Forces and potentials from energy bounds for ¹Σ⁺ and ³Σ⁺ in BHeH⁶⁺ (line with spacings R and 2R, R = 1 bohr)

Two electrons move in the continuum around fixed nuclei: H, He and B lie on a line in that order, with spacings R and 2R, where R = 1. In atomic units Ĥ = h₁ + h₂ + 1/r₁₂, with h = −∇²/2 − 1/r_H − 2/r_He − 5/r_B. Energies omit the nuclear repulsion, 2/1 + 10/2 + 5/3 ≈ 8.667. The point group is C∞v, of whose rotations about the z axis only multiples of 45° are used to sort the states. In each of the sectors ¹Σ⁺ (totally symmetric) and ³Σ⁺, the levels are E₀ ≤ E₁ ≤ …, with each multiplet counted once. What does an enclosure of E₀ prove about the exact state?

Bounds are rounded outwards (lower ones and ρ down, upper ones up), and the factor 2λ + 2c − s is rounded up. Relative widths come from the printed numbers.

Certified lower bounds on the levels of h include −13.836 (1σ), −5.583 (2σ), −4.523 (3σ) and −4.169 (4σ). Their sums bound the levels of Ĥ, as the repulsion is positive. Bazley's projection, 1/r₁₂ ≥ (Q r₁₂ Q)⁻¹ with Q spanned by the pairs of 23 orbitals, restores part of it:

sector | some low configurations without repulsion | Bazley's E₀ ≥ | Bazley's E₁ ≥
¹Σ⁺ | (1σ)² −27.672, 1σ 2σ −19.419, 1σ 3σ −18.359 | −24.999 | −18.836
³Σ⁺ | 1σ 2σ −19.419, 1σ 3σ −18.359, 1σ 4σ −18.005 | −18.846 | −17.496

A normalized ψ of K correlated Gaussians has λ = ⟨Ĥ⟩ and r = (Ĥ − λ)ψ. Even with half its kinetic energy, h is certified to stay above −30. So with T the electrons' kinetic energy and any s > 0, Ĥ + c ≥ (T + s)/2 for c = 60 + s/2. Given ρ ≤ E₁ and μ ≥ ⟨r|(Ĥ + c)⁻¹|r⟩, the weighted Temple inequality bounds λ − E₀ by ε = μ(ρ + c)/(ρ − λ). Where Bazley's bound on E₀ is closer, ε is the distance to that. The part χ of ψ orthogonal to the exact state lies above ρ and has ⟨χ|Ĥ − E₀|χ⟩ ≤ ε, so ‖χ‖² ≤ b = ε/(ρ − λ) and ⟨χ|T|χ⟩ ≤ τ = 2ε + (2λ + 2c − s)b. By hydrogen's inequality ⟨χ|1/r|χ⟩ ≤ ‖χ‖‖∇χ‖, its 1/r₁₂ is at most √(bτ), and its Σ1/r over both electrons twice that. For an operator A ≥ 0, √⟨A⟩ obeys the triangle inequality, so the exact mean lies between the two values (√⟨ψ|A|ψ⟩ ± √⟨χ|A|χ⟩)², once the larger is divided by 1 − b. Each step is rounded outwards, with μ covering the rounding of λ, and each ± has one more unit in its last digit for the rounding of the root before it.

¹Σ⁺ has ρ = −18.836, s = 20 and c = 70. Some smaller bases give:

K | λ | μ | ε | b | τ | √(T in ψ) ± √τ | exact T
16 | −24.7004 | 0.00242 | 0.0212 | 0.00362 | 0.298 | 4.692 ± 0.547 | [17, 28]
32 | −24.70148 | 0.000174 | 0.00152 | 0.000260 | 0.0214 | 4.692 ± 0.148 | [20.6, 23.5]
64 | −24.7015554 | 9.74×10⁻⁶ | 0.0000850 | 1.45×10⁻⁵ | 0.00120 | 4.6924 ± 0.0348 | [21.69, 22.35]

At K = 128 (12 s), λ = −24.7015582 and μ = 2.19×10⁻⁶. Rounding up, ε = 0.0000192, b = 0.0000192/5.8655582 = 3.28×10⁻⁶, τ = 2·0.0000192 + 70.60·3.28×10⁻⁶ = 0.000270 and √(bτ) = 2.98×10⁻⁵.

A | mean in ψ | its root ± √(bound in χ) | exact mean | relative width
T | 22.01847 | 4.6924 ± 0.0166 | [21.86, 22.18] | 1.5%
1/r₁₂ | 2.813265 | 1.67728 ± 0.00547 | [2.794, 2.832] | 1.4%
Σ1/r_H | 0.668086 | 0.81737 ± 0.00774 | [0.655, 0.681] | 3.9%
Σ1/r_He | 1.003269 | 1.00163 ± 0.00774 | [0.987, 1.019] | 3.2%
Σ1/r_B | 9.371733 | 3.06133 ± 0.00774 | [9.324, 9.420] | 1.0%

³Σ⁺ has ρ = −17.496, s = 20 and c = 70. Some smaller bases give:

K | λ | μ | ε | b | τ | √(T in ψ) ± √τ | exact T
32 | −18.8368 | 0.00489 | 0.0092 | 0.00687 | 0.585 | 3.831 ± 0.766 | [9, 22]
64 | −18.8389 | 0.000475 | 0.0071 | 0.00529 | 0.450 | 3.831 ± 0.672 | [9, 21]
128 | −18.83917 | 3.41×10⁻⁵ | 0.00134 | 0.000998 | 0.0849 | 3.831 ± 0.293 | [12.5, 17.1]

At K = 256 (46 s), λ = −18.839186 and μ = 5.98×10⁻⁶. Rounding up, ε = 0.000234, b = 0.000234/1.343186 = 0.000175, τ = 2·0.000234 + 82.33·0.000175 = 0.0149 and √(bτ) = 0.00162.

A | mean in ψ | its root ± √(bound in χ) | exact mean | relative width
T | 14.6776 | 3.831 ± 0.124 | [13.7, 15.7] | 14%
1/r₁₂ | 0.54439 | 0.7378 ± 0.0404 | [0.48, 0.61] | 24%
Σ1/r_H | 1.27816 | 1.1306 ± 0.0571 | [1.15, 1.42] | 21%
Σ1/r_He | 2.50125 | 1.5815 ± 0.0571 | [2.32, 2.69] | 15%
Σ1/r_B | 5.55611 | 2.3571 ± 0.0571 | [5.29, 5.83] | 9.7%

The total energy E is E₀ ∈ [λ − ε, λ] plus the centres' own [8.6666, 8.6667]. The virial theorem gives the force on a uniform stretch, −R dE/dR = E + ⟨T⟩:

state | E | E + ⟨T⟩ | dE/dR | the frame tends to
¹Σ⁺ | [−16.0350, −16.0348] | [5.8250, 6.1452] | [−6.15, −5.82] | expand
³Σ⁺ | [−10.1729, −10.1724] | [3.5271, 5.5276] | [−5.6, −3.5] | expand

The exact means are ordered as follows.
T: ³Σ⁺ < ¹Σ⁺
1/r₁₂: ³Σ⁺ < ¹Σ⁺
Σ1/r_H: ¹Σ⁺ < ³Σ⁺
Σ1/r_He: ¹Σ⁺ < ³Σ⁺
Σ1/r_B: ³Σ⁺ < ¹Σ⁺